Bounds on the lowest ²Σ⁺ and ⁴Σ⁺ levels of He₃³⁺ beside a charge −1 (line, R = 1.25 bohr)

Three electrons move in the continuum around fixed point charges: He(1), He(2), X and He(3) lie on a line in that order, with spacing R, where R = 1.25. In atomic units Ĥ = h₁ + h₂ + h₃ + 1/r₁₂ + 1/r₁₃ + 1/r₂₃, with h = −∇²/2 − 2/r_He(1) − 2/r_He(2) + 1/r_X − 2/r_He(3). Energies omit the Coulomb energy among the centres, −2·2/1.25 + 4/1.25 − 2/2.5 + 4/2.5 + 4/3.75 ≈ 1.867. The point group is C∞v, of whose rotations about the z axis only multiples of 45° are used to sort the states. In each of the sectors ²Σ⁺ (totally symmetric) and ⁴Σ⁺, the levels are E₀ ≤ E₁ ≤ …, with each multiplet counted once. Enclose E₀.

Bounds are rounded outwards (lower ones and ρ down, upper ones up). Percentage gaps come from the printed numbers.

The simplest bound drops the negative charge, which only repels the electrons, and unites the other centres. With the hydrogen-like g_A = −∇²/2 − 6/r_A, h ≥ (1/3)g_He(1) + (1/3)g_He(2) + (1/3)g_He(3), so dropping the electrons' own repulsion and filling each g's shells gives at least −40.5 for doublets (1s² 2s) and −27 for quartets (1s 2s 2p). The states of h below −0.577 are counted by the eigenvalues above 1 of its Birman–Schwinger kernel. Expanding that in 2024 Sturmians, with a bound on the rest, shows that eigenvalue number 32 is at most 0.99, so there are only 31: 11×σ + 6×π + 3×δ + φ. Gaussian orbitals |i⟩ approximate those, and 2×π + 3×σ more allow for correlation. Bounds on their residuals prove h ≥ Σ eᵢ|i⟩⟨i| − 0.577(1 − P), where P projects on all 38. These are the main ones used below, with their radius about the centre of |charge|, their mean inverse distance from each kind of centre (which shows where they sit) and their e:

orbital | √⟨r²⟩ | ⟨1/r_He(1)⟩ | ⟨1/r_He(2)⟩ | ⟨1/r_X⟩ | ⟨1/r_He(3)⟩ | e
1σ | 1.50 | 1.59 | 1.44 | 0.54 | 0.32 | −4.076
2σ | 1.61 | 1.38 | 1.47 | 0.63 | 0.39 | −2.842
3σ | 2.15 | 0.31 | 0.45 | 0.75 | 1.93 | −2.558
1π | 2.08 | 0.69 | 0.69 | 0.46 | 0.31 | −1.782
4σ | 2.7 | 0.56 | 0.55 | 0.41 | 0.33 | −1.504
5σ | 3.4 | 0.51 | 0.46 | 0.34 | 0.31 | −1.173
1δ | 3.1 | 0.38 | 0.39 | 0.34 | 0.27 | −1.027
1φ | 4.6 | 0.25 | 0.26 | 0.24 | 0.22 | −0.669

Without repulsion a configuration has its bare energy, the sum of its e. Bazley's projection restores part of the repulsion: by Cauchy–Schwarz, 1/r₁₂ is at least the operator that is (Q r₁₂ Q)⁻¹ on a set Q of orbital pairs and 0 elsewhere. One use of it is to split Ĥ into pairs, as half the sum of hᵢ + hⱼ + 2/rᵢⱼ. Each term is then above −6.036 (³Σ⁺) as a triplet and −6.229 (¹Σ⁺) as a singlet. That gives (3/4)(−6.036 − 6.229) ≥ −9.199 for doublets, which have on average 3/2 pairs of each kind, and (3/2)(−6.036) ≥ −9.054 for quartets, whose three pairs are all triplets. With the three projected repulsions kept together, a state with an electron outside P is only known to lie above the other two electrons' bound plus that electron's −0.577. That is a ceiling on the bounds, at −7.128 − 0.577 = −7.705 for doublets and −6.354 − 0.577 = −6.931 for quartets. With all pairs in Q, the sectors with the lowest bounds are:

sector | lowest configuration | bare | configurations | E₀ ≥
²Σ⁺ | (1σ)² 2σ | −4.076 − 4.076 − 2.842 = −10.994 | 2189 | −9.076
²Π | (1σ)² 1π | −4.076 − 4.076 − 1.782 = −9.934 | 3086 | −7.862
²Δ | (1σ)² 1δ | −4.076 − 4.076 − 1.027 = −9.179 | 2243 | ceiling
²Φ | (1σ)² 1φ | −4.076 − 4.076 − 0.669 = −8.821 | 1483 | ceiling
⁴Σ⁺ | 1σ 2σ 3σ | −4.076 − 2.842 − 2.558 = −9.476 | 906 | −8.144
⁴Π | 1σ 2σ 1π | −4.076 − 2.842 − 1.782 = −8.700 | 1444 | −7.269
⁴Δ | 1σ 2σ 1δ | −4.076 − 2.842 − 1.027 = −7.945 | 1030 | ceiling
⁴Σ⁻ | 1σ (1π)² | −4.076 − 1.782 − 1.782 = −7.640 | 710 | ceiling
⁴Φ | 1σ 2σ 1φ | −4.076 − 2.842 − 0.669 = −7.587 | 674 | ceiling

The next bare energies in ²Σ⁺ are (1σ)² 3σ at −10.710, 1σ (2σ)² at −9.760 and (1σ)² 4σ at −9.656. The next bare energies in ⁴Σ⁺ are 1σ 2σ 4σ at −8.422, 1σ 3σ 4σ at −8.138 and 1σ 2σ 5σ at −8.091. With Q limited to pairs of the lowest orbitals (29 s in all), the ceiling and the first two levels' bounds are:

orbitals | ²Σ⁺ ceiling | E₀ ≥ | E₁ ≥ | ⁴Σ⁺ ceiling | E₀ ≥ | E₁ ≥
2 | −7.804 | −9.786 | −9.193 | −7.212 | −8.862 | −8.140
3 | −7.800 | −9.179 | −8.728 | −6.941 | −8.216 | −7.869
5 | −7.794 | −9.173 | −8.722 | −6.941 | −8.216 | −7.869
8 | −7.776 | −9.154 | −8.554 | −6.939 | −8.207 | −7.536
12 | −7.772 | −9.148 | −8.534 | −6.937 | −8.193 | −7.365
18 | −7.765 | −9.139 | −8.523 | −6.936 | −8.187 | −7.159
31 | −7.762 | −9.135 | −8.513 | −6.935 | −8.181 | −7.156
34 | −7.726 | −9.097 | −8.467 | −6.933 | −8.169 | −7.147
38 | −7.705 | −9.076 | −8.391 | −6.931 | −8.144 | −7.142

For a normalized ψ of K symmetrized correlated Gaussians, λ = ⟨Ĥ⟩ is an upper bound and r = (Ĥ − λ)ψ is the residual. If λ < ρ ≤ E₁, then (Ĥ − E₀)(Ĥ − ρ) ≥ 0, which gives Temple's E₀ ≥ λ − ‖r‖²/(ρ − λ). Even with half its kinetic energy, h is certified to stay above −7.2. So with T the electrons' kinetic energy and any s > 0, Ĥ + c ≥ (T + s)/2 for c = 21.6 + s/2. Dividing the product by Ĥ + c discounts the residual's short wavelengths, and gives the weighted bound E₀ ≥ λ − μ(ρ + c)/(ρ − λ) for a certified μ ≥ 2⟨r|(T + s)⁻¹|r⟩. Both norms are rounded up far enough to cover the rounding of λ.

²Σ⁺ has ρ = −8.391, s = 5 and c = 24.1:

K | λ | ‖r‖² | μ | Temple's bound | weighted bound | seconds
4 | −8.743 | 13.6 | 0.372 | −47.4 | −25.345 | 0.2
8 | −8.882 | 10.8 | 0.175 | −30.9 | −14.481 | 0.4
16 | −8.945 | 7.17 | 0.0662 | −21.9 | −10.823 | 0.9
32 | −8.974 | 4.61 | 0.0226 | −16.89 | −9.583 | 2.4
64 | −8.982 | 2.78 | 0.00641 | −13.69 | −9.153 | 8.6
128 | −8.9849 | 1.44 | 0.00160 | −11.41 | −9.0273 | 30
256 | −8.98555 | 0.752 | 0.000333 | −10.26 | −8.99435 | 120

In the last row ρ − λ = 0.59455, so the weighted bound subtracts 0.000333·15.709/0.59455 ≤ 0.00880.

⁴Σ⁺ has ρ = −7.142, s = 5 and c = 24.1:

K | λ | ‖r‖² | μ | Temple's bound | weighted bound | seconds
4 | −7.848 | 14.9 | 0.348 | −29.0 | −16.207 | 0.1
8 | −7.971 | 10.7 | 0.154 | −20.9 | −11.122 | 0.3
16 | −8.046 | 8.36 | 0.0721 | −17.30 | −9.399 | 0.8
32 | −8.075 | 4.68 | 0.0239 | −13.10 | −8.510 | 2.3
64 | −8.085 | 2.96 | 0.00648 | −11.23 | −8.202 | 8.4
128 | −8.0882 | 1.48 | 0.00153 | −9.66 | −8.1157 | 30
256 | −8.08877 | 0.743 | 0.000315 | −8.874 | −8.09442 | 120

In the last row ρ − λ = 0.94677, so the weighted bound subtracts 0.000315·16.958/0.94677 ≤ 0.00565.

Here are the lower bounds together. In brackets is each one's gap to the best upper bound, relative to the ionization energy (the ion's ground energy, from a separate trial function, less this level's upper bound: −7.060 + 8.985 = 1.925 for ²Σ⁺) and the mean electron repulsion (1.324 for ⁴Σ⁺).

method | ²Σ⁺ | ⁴Σ⁺
united positive centres | −40.5 (1637%) | −27 (1428%)
bare | −10.994 (104%) | −9.476 (105%)
pairs | −9.199 (11%) | −9.054 (73%)
Bazley, 38 orbitals | −9.076 (4.7%) | −8.144 (4.2%)
Temple | −10.26 (66%) | −8.874 (59%)
weighted | −8.99435 (0.46%) | −8.09442 (0.43%)
E₀ ∈ | [−8.99435, −8.98555] | [−8.09442, −8.08877]

⁴Σ⁺ − ²Σ⁺ is in [0.89113, 0.90558], and the first row whose bound on ⁴Σ⁺ proves that order is "Bazley, 38 orbitals". The lowest doublet is ²Σ⁺, as the same methods give ²Π ≥ −7.862 and at least −7.705 in every other sector. The lowest quartet is ⁴Σ⁺, as the same methods give ⁴Π ≥ −7.269 and at least −6.931 in every other sector. The last trial functions have these means, which are not bounds (Σ runs over the electrons or their pairs, and equivalent centres are averaged):

state | kinetic energy | r₁₂ | Σ1/rᵢⱼ | Σ1/r_He(1) | Σ1/r_He(2) | Σ1/r_X | Σ1/r_He(3)
²Σ⁺ | 5.624 | 2.71 | 1.610 | 3.321 | 3.119 | 1.815 | 2.577
⁴Σ⁺ | 6.747 | 2.82 | 1.324 | 3.165 | 3.248 | 1.887 | 2.611